Two unequal rooms joined by two doors

The hard box 0 < x < 8, 0 < y < 4 has a thin hard wall at x = 6, open for 0 < y < 1 and 2 < y < 3. Bound the lowest levels of the continuum −∇².

Bounds, including those on the lowest level's shift, are rounded outwards (lower ones down, upper ones up). Gaps, percentages and the shift come from the printed numbers.

Without the wall, the first levels are 5π²/64 = 0.7711 and π²/8 = 1.234. With the doors shut, the first is 13π²/144 = 0.89100595. At energy E, the mode sin qy with q = mπ/4 has κ = √(q² − E), and with unit value at the wall and zero at both ends, its slope drops there by D = κ(coth 6κ + coth 2κ).

Weinstein's method lowers the levels by relaxing ψ = 0 on the wall to the single condition ∫gψ dy = 0. Take g = 7 on (1, 1.25), 5 on (1.25, 1.75), 12 on (1.75, 2), 10 on (3, 3.25) and 2 on (3.25, 4), so that G = ∫g sin qy dy = [7 cos(q) − 2 cos(5q/4) + 7 cos(7q/4) − 12 cos(2q) + 10 cos(3q) − 8 cos(13q/4) − 2 cos(4q)]/q. At E = 0.879:

m | κ | D | G | G²/D ≤
1 | 0.512006i | −7.037 | 8.639 | −10.60
2 | 1.2603 | 2.537 | 0.787 | 0.25
3 | 2.1616 | 4.324 | 0.269 | 0.02
4 | 2.9984 | 5.997 | −6.041 | 6.09
5 | 3.8134 | 7.627 | 0.434 | 0.03
6 | 4.618 | 9.236 | 2.730 | 0.81
7 | 5.417 | 10.83 | −2.382 | 0.53
8 | 6.213 | 12.43 | 0.477 | 0.02
9 | 7.006 | 14.01 | 1.818 | 0.24
10 | 7.798 | 15.60 | 0.909 | 0.06

The later terms add at most 1.81, for a total of at most −0.74. A negative total means that the constraint removes the one level below E, so λ₁ ≥ 0.879. From above, let ψ solve −∇²ψ = Eψ in each room. Across the doors it is piecewise linear, with 0 at the ends and 1 at 0.5 and 3 at 2.5. Its transform is F = [4 sin(q/2) − 2 sin(q) − 6 sin(2q) + 12 sin(5q/2) − 6 sin(3q)]/q². At E = 0.885:

m | κ | D | F | F²D ≤
1 | 0.5178318i | −14.652 | 1.5570 | −35.52
2 | 1.2579 | 2.532 | −0.671 | 1.15
3 | 2.160 | 4.321 | −0.100 | 0.05
4 | 2.9974 | 5.995 | 1.621 | 15.76
5 | 3.8126 | 7.625 | −0.080 | 0.05
6 | 4.6175 | 9.235 | −0.435 | 1.75
7 | 5.417 | 10.83 | 0.803 | 6.99
9 | 7.006 | 14.01 | −0.486 | 3.31
10 | 7.797 | 15.59 | 0.157 | 0.39
11 | 8.588 | 17.18 | 0.017 | 0.01

The modes that the table skips have F = 0. The later terms add at most 1.44, for a total of at most −4.62. This has the sign of ∫|∇ψ|² − Eψ², so λ₁ ≤ 0.885. With several functions of each kind the sums become matrices, whose negative eigenvalues count the levels. The first row below starts afresh, with a constant g on each piece of wall and a single hat function in each door, and later rows subdivide these, most finely near the wall's tips.

functions g, ψ | λ₁ | λ₂ | λ₃ | λ₄ | λ₁'s gap/shift | time
2, 2 | 0.8766 to 0.8842 | 1.643 to 1.683 | 2.55 to 2.74 | 2.737 to 2.831 | 77% | 0.1 s
7, 5 | 0.8799 to 0.8825 | 1.662 to 1.675 | 2.676 to 2.724 | 2.743 to 2.781 | 26% | 0.2 s
14, 12 | 0.88079 to 0.88144 | 1.666 to 1.670 | 2.699 to 2.713 | 2.749 to 2.759 | 6.6% | 0.2 s
31, 29 | 0.881081 to 0.881131 | 1.668 to 1.669 | 2.705 to 2.707 | 2.752 to 2.754 | 0.51% | 0.5 s

The shift of λ₁ from the shut room is 0.009874 to 0.009925, and the table divides by the first. That is 8.2% of what removing the wall would give, with 50% of it open.